Weighted cluster bounds for the spinless t–V model on the three-leg ladder at n = 2/9

Spinless fermions move on an infinite one-dimensional lattice with sites A, B and C in each cell. Each cell's bonds, with the far end's cell offset in brackets, are of three types:
  α (legs): A–A(1), C–C(1)
  β (legs): B–B(1)
  γ (rungs): A–B, B–C
Coordination numbers are 3 for A and C, and 4 for B.

  H = Σ_bonds [−t T_ij + V n_i n_j],

with T_ij = c†_i c_j + h.c. and n_i = c†_i c_i. Here t = 1 and V = 2. There are n = 2/9 fermions per site, or 2/3 per cell, and e is the ground-state energy per site. How well do clusters of 2 to 14 sites bound e from below?

Bounds are rounded outwards (lower ones down, upper ones up), and levels are rounded down unless marked “about”; a tiny safety margin can shift even round values. Unless stated otherwise, gaps and percentages come from the printed numbers.

Single bonds. Sharing each site's terms equally among its bonds writes H − μ Σ n_i, with μ = −3.5, as a sum of two-site operators h.
  α, 2 per cell (1 = A, 2 = A): h = −T_12 + 2 n_1 n_2 + (7/6)(n_1 + n_2). With N = 0 to 2 fermions the lowest levels are 0, 1/6 and 13/3.
  β, 1 per cell (1 = B, 2 = B): h = −T_12 + 2 n_1 n_2 + 0.875(n_1 + n_2). The levels are 0, −0.125 and 3.75.
  γ, 2 per cell (1 = A, 2 = B): h = −T_12 + 2 n_1 n_2 + (7/6) n_1 + 0.875 n_2. The levels are 0, 49/48 − (1/48)√2353 ≥ 0.0102 and 97/24.
A cell has ⟨Σ n_i⟩ = 2/3, so e ≥ [2 × (0) − 0.125 + 2 × (0) − 3.5 × 2/3]/3 ≥ −0.8195.

Upper bounds come from trial states. Uncorrelated sites, filled at random, have energy 40/243. A Hartree–Fock state in a tripled cell (densities that differ by up to 0.14 on equivalent sites) gives e ≤ −0.4866. Matrix-product states of bond dimension 16, 40 and 100 give e ≤ −0.4989, −0.5016 and −0.5021. A gap is the distance from a lower bound to −0.5021, relative to the energy 40/243 + 0.5021 ≈ 0.6667 gained over the uncorrelated sites.

Anderson's clusters. Averaging a ground state over the lattice's symmetries keeps its energy and gives equivalent terms equal means. The equivalent sites are A ~ C. So if a cluster operator h has the same total coefficient, for each type of term, as one cell of H − μ Σ n_i, then 3e − (2/3)μ = ⟨h⟩, which is at least the lowest level λ of h over all sectors of particle number. Each bound has its own best μ, and a cluster's means refer to a mixture of the lowest states of h with the right density. Several clusters (I, II, …) may share h, and then their λ add. In equal sharing, each of them counts once for every symmetric copy that it has per cell. The table gives the lower bound on e when each total is shared equally, and when the shares are optimized. Sites are named by position, so B1 is site B of cell 1.
row | sites | shape | bonds | largest sector | equal weights | optimized | gap | seconds
(a) | A0 B0 A1; A0 B0 B1 | path; path | 1α 1γ; 1β 1γ | 3 | −0.8165 | −0.7588 | 39% | <0.1
(b) | A0 B0 A1 B1 | 4-ring | 1α 1β 2γ | 6 | −0.7588 | −0.7588 | 39% | <0.1
(c) | A0 B0 C0 A1 B1 | 4-ring, one dangling site | 1α 1β 3γ | 10 | −0.7948 | −0.7050 | 30% | <0.1
(d) | A0 B0 A1 B1 A2 | 4-ring, one dangling site | 2α 1β 2γ | 10 | −0.7207 | −0.6933 | 29% | <0.1
(e) | A0 B0 C0 A1 B1 C1 | two 4-rings | 2α 1β 4γ | 20 | −0.6591 | −0.6591 | 24% | <0.1
(f) | A0 A1 B1 A2 B2 A3 | 4-ring, two dangling sites | 3α 1β 2γ | 20 | −0.6827 | −0.6642 | 24% | <0.1
(g) | A0 B0 C0 A1 B1 C1 B2 | two 4-rings, one dangling site | 2α 2β 4γ | 35 | −0.6421 | −0.6170 | 17% | 0.1
(h) | A0 B0 A1 B1 C1 A2 B2 | two 4-rings, one dangling site | 2α 2β 4γ | 35 | −0.6251 | −0.5860 | 13% | 0.1
(i) | A0 B0 C0 A1 B1 C1 A2 B2 | three 4-rings | 3α 2β 5γ | 70 | −0.6166 | −0.5809 | 12% | 0.2
(j) | A0 B0 A1 B1 C1 A2 B2 A3 | two 4-rings, two dangling sites | 3α 2β 4γ | 70 | −0.6259 | −0.5678 | 9.9% | 0.2
(k) | A0 B0 C0 A1 B1 C1 A2 B2 C2 | four 4-rings | 4α 2β 6γ | 126 | −0.5972 | −0.5740 | 11% | 0.1
(l) | A0 A1 B1 A2 B2 C2 A3 B3 A4 | two 4-rings, three dangling sites | 4α 2β 4γ | 126 | −0.6301 | −0.5619 | 9.0% | 0.2
(m) | A0 B0 C0 A1 B1 C1 A2 B2 C2 B3 | four 4-rings, one dangling site | 4α 3β 6γ | 252 | −0.5856 | −0.5603 | 8.7% | 0.4
(n) | A0 B0 C0 A1 B1 C1 A2 B2 C2 A3 B3 C3 | six 4-rings | 6α 3β 8γ | 924 | −0.5604 | −0.5408 | 5.8% | 0.8
(o) | A0 B0 C0 A1 B1 C1 A2 B2 C2 A3 B3 C3 A4 B4 | seven 4-rings | 7α 4β 9γ | 3432 | −0.5644 | −0.5353 | 5.0% | 12
(p) | B0 A1 B1 C1 A2 B2 C2 A3 B3 C3 A4 B4 C4 B5 | six 4-rings, two dangling sites | 6α 5β 8γ | 3432 | −0.5825 | −0.5408 | 5.8% | 3
With equal weights (c), (j), (l), (o) and (p) each lose to some smaller cluster. Optimized, (n) with 12 sites beats every equal-weight row. At equal size, optimized (j) beats (i) and (l) beats (k) despite having fewer bonds.

Number the sites as listed, from 1. Row (a) has bonds α 13, γ 12 in I and β 23, γ 12 in II. Its optimized weights, at μ = −3.41, round to
  h on I = −2 T_13 − 0.77 T_12 + 4 n_1 n_3 + 2 n_1 n_2 + 3.08 n_1 + 2 n_3 + 0.54 n_2.
  h on II = −T_23 − 1.23 T_12 + 2 n_2 n_3 + 2 n_1 n_2 + 1.74 n_1 + 1.87 n_2 + n_3.
With 0, 1, 2, … fermions the lowest levels are about 0.000, −0.004, 1.49, 11.62 on I; 0.000, 0.0002, 1.95, 8.61 on II. The proved minima give e ≥ [−0.0045 − 0.0001 − 3.41 × 2/3]/3 ≥ −0.7594. A separate certificate, not shown, has less rounded coefficients, and its own minima over all particle numbers give −0.7588.

Row (d) has bonds α 13 35, β 24, γ 12 34. Its optimized weights, at μ = −0.91, round to
  h = −0.5 T_13 − 1.5 T_35 − T_24 − 0.23 T_12 − 1.77 T_34 + 2.81 n_1 n_3 + 1.19 n_3 n_5 + 2 n_2 n_4 + 0.63 n_1 n_2 + 3.37 n_3 n_4 − 0.75 n_1 + 2.19 n_3 + 0.38 n_5 − 0.12 n_2 + 1.03 n_4.
The levels are about 0.00, −1.473, −1.474, −1.25, 2.12, 12.73. The proved minimum gives e ≥ [−1.4742 − 0.91 × 2/3]/3 ≥ −0.6937. A separate certificate with less rounded coefficients gives −0.6933.

Row (f) has bonds α 12 24 46, β 35, γ 23 45. Its optimized weights, at μ = −1.15, round to
  h = −1.44(T_12 + T_46)/2 − 0.56 T_24 − T_35 − 2(T_23 + T_45)/2 + 1.43(n_1 n_2 + n_4 n_6)/2 + 2.57 n_2 n_4 + 2 n_3 n_5 + 4(n_2 n_3 + n_4 n_5)/2 + 0.41(n_1 + n_6)/2 + 1.89(n_2 + n_4)/2 + 1.15(n_3 + n_5)/2.
The levels are about 0.00, −1.226, −1.226, −0.99, 1.17, 6.04, 13.45. The proved minimum gives e ≥ [−1.2259 − 1.15 × 2/3]/3 ≥ −0.6642.

Row (l) has bonds α 12 24 47 79, β 35 58, γ 23 45 56 78. In its certificate, at μ = −1.08, h is the sum over rows of the coefficient times the average of the operators.
operators | equal share | mean at equal shares (uncertified) | optimized coefficient, rounded
T_ij on α bonds, total −2:
  T_12, T_79 | 1/2 | 0.51 | −0.43
  T_24, T_47 | 1/2 | 0.29 | −1.57
T_ij on γ bonds, total −2:
  T_23, T_78 | 1/2 | 0.58 | −0.66
  T_45 | 1/4 | 0.36 | −0.83
  T_56 | 1/4 | 0.19 | −0.51
n_i n_j on α bonds, total 4:
  n_1 n_2, n_7 n_9 | 1/2 | 0.002 | 1.43
  n_2 n_4, n_4 n_7 | 1/2 | 0.03 | 2.57
n_i n_j on γ bonds, total 4:
  n_2 n_3, n_7 n_8 | 1/2 | 0.0008 | 0.53
  n_4 n_5 | 1/4 | 0.00 | 2.04
  n_5 n_6 | 1/4 | 0.00 | 1.43
n_i on A and C, total 2.16:
  n_1, n_9 | 1/3 | 0.18 | 0.18
  n_2, n_7 | 1/3 | 0.38 | 1
  n_4 | 1/6 | 0.15 | 0.94
  n_6 | 1/6 | 0.04 | 0.04
n_i on B, total 1.08:
  n_3, n_8 | 2/3 | 0.23 | 0.22
  n_5 | 1/3 | 0.22 | 0.86
The terms that leave no choice add −(T_35 + T_58)/2 + 2(n_3 n_5 + n_5 n_8)/2.
The levels are about 0.00, −0.963, −0.966, −0.958, −0.66, −0.38, 0.14, 2.34, 6.19, 13.24. The proved minimum gives e ≥ [−0.9661 − 1.08 × 2/3]/3 ≥ −0.5621. A separate certificate with less rounded coefficients gives −0.5619. Equal weights let ⟨T_23⟩ exceed ⟨T_56⟩ by 0.39, and the optimum brings both to about 0.36.

Reweighting (l) gains 0.0682, or 53% of its gap at equal weights. By the unrounded bounds of separate runs, reweighting only n_i gives 71% of that gain, only T_ij gives 48% and only n_i n_j gives 19%. Reweighting all but n_i gives 72%, all but T_ij gives 83% and all but n_i n_j gives 97%.

The gap 0.0598 of (l) splits among the terms of H by the difference of their uncertified means:
term | coefficient per site | mean in the bound | in the best trial state | part of the gap
T_ij on α bonds | −2/3 | 0.3624 | 0.3685 | −0.004
T_ij on β bonds | −1/3 | 0.3317 | 0.2662 | 0.022
T_ij on γ bonds | −2/3 | 0.3578 | 0.3091 | 0.032
n_i n_j on α bonds | 4/3 | 0.0087 | 0.0099 | 0.002
n_i n_j on β bonds | 2/3 | 0.0104 | 0.0128 | 0.002
n_i n_j on γ bonds | 4/3 | 0.0077 | 0.0124 | 0.006

Result: −0.5353 ≤ e ≤ −0.5021, a gap of 5.0%. The lower bound comes from row (o), by a separate certificate that is not shown. The best mean-field energy found, −0.4866, is too high by 0.0155 to 0.0487.